Delsarte–Yudin bounds for 32 particles on the sphere S² with the flat-topped repulsion exp(−(r/1.2)⁸)

N = 32 classical particles lie on the unit sphere in ℝ³, and r is the chord between two. The energy E sums exp(−(r/1.2)⁸) over all 496 pairs, and E₀ is its minimum. Particles may coincide.

Bounds are rounded outwards (lower ones down, upper ones up). Gaps and the slack on the trial come from the printed bounds.

Write exp(−(r/1.2)⁸) as f(t), with t = x·y = 1 − r²/2. The zonal polynomials of S² are P₁ = t, P₂ = (3t² − 1)/2, P₃ = (5t³ − 3t)/2, P₄ = (35t⁴ − 30t² + 3)/8, P₅ = (63t⁵ − 70t³ + 15t)/8, … By the addition theorem, each structure factor S_k = 1 + (1/16) Σ_pairs P_k(t) is a sum of squares. For h = Σ c_k P_k,
E = 512 c₀ − 16 h(1) + Σ_pairs (f − h) + 16 Σ_(k≥1) c_k S_k,
so E₀ ≥ 512 c₀ − 16 h(1) if h ≤ f and c₁, c₂, … ≥ 0. Numerically f = 0.326 + 0.634 P₁ + 0.337 P₂ − 0.126 P₃ − 0.250 P₄ − 0.0520 P₅ + 0.112 P₆ + … The negative P₃ term rules out h = f.

Linear programs find h, and interval arithmetic proves h ≤ f. The dual optimum (uncertified) gives a particle w partners at each contact point t, and its first negative S_k shows the least degree worth trying next.
degree | t (w) with w ≥ 0.01 | f(t) | lower bound | next S_k ≤ −0.002 (k ≤ 30) | seconds
1 | −0.032 (31) | 0.015 | 7.2 | S₂ = −14 | 0.06
2 | −1 (5.7), 0.036 (21.4), 1 (3.9) | <10⁻¹², 0.04, 1 | 76.70 | S₃ = −1.9 | 0.03
3 | −1 (5.3), 0 (21.3), 1 (4.3) | <10⁻¹², 0.024, 1 | 77.596 | – | 0.07

The best of 300 descents puts the particles on 6 sites, to within r = 0.02: 2 sites holding 6 and 4 sites holding 5. Pairs of sites lie at t = −1.000 (×3), −0.014 (×1), −0.007 (×4), −0.0002 (×2), 0.007 (×4), 0.014 (×1). Its S_k start 0.045, 0.031, 0.094, 19, 0.039, 4.0. Its verified energy gives 77.596 ≤ E₀ ≤ 78.202. Relative to the upper bound, the gap is 91% at degree 1, 1.9% at 2 and 0.77% at 3.

A short certificate is exactly
h = 0.1827 + 0.444 P₁ + 0.317 P₂ + 0.056 P₃,
with h ≤ f proved on 18 subintervals. It has h(1) = 0.9997 against f(1) = 1, so E₀ ≥ 77.547. Its slack on the trial is 0.655. From unrounded values, the S_k supply 86.3% of that, including S₁ (49.2%), S₂ (24.3%) and S₃ (12.8%). The table shares out the rest, assigning the trial's pairs to the nearest local minimum of f − h.
t | P₁, P₂, P₃ | f | h | pairs | share of slack
−1 | −1, 1, −1 | <10⁻¹² | −0.0003 | 85 | 4.2%
−9×10⁻⁵ | −9×10⁻⁵, −0.5, 0.0001 | 0.0242 | 0.0242 | 341 | 6.3%
1 | 1, 1, 1 | 1.0000 | 0.9997 | 70 | 3.2%

The same h gives E₀ ≥ 0.09135N² − 0.49985N for every N.
N | lower | trial's sites × occupancy | upper
30 | 67.2195 | 6×5 | 67.2623
31 | 72.292 | 1×6 + 5×5 | 72.721
32 | 77.547 | 2×6 + 4×5 | 78.202
33 | 82.985 | 3×6 + 3×5 | 83.704
34 | 88.605 | 4×6 + 2×5 | 89.262

Must particles come close? If all pairs have r ≥ r₀, h ≤ f is only needed there, and degree 30 gives E ≥ 77.622 for r₀ = 0.02, E ≥ 77.761 for r₀ = 0.05 and E ≥ 79.80 for r₀ = 0.1. The last exceeds the upper bound, so every ground state has a pair with r < 0.1.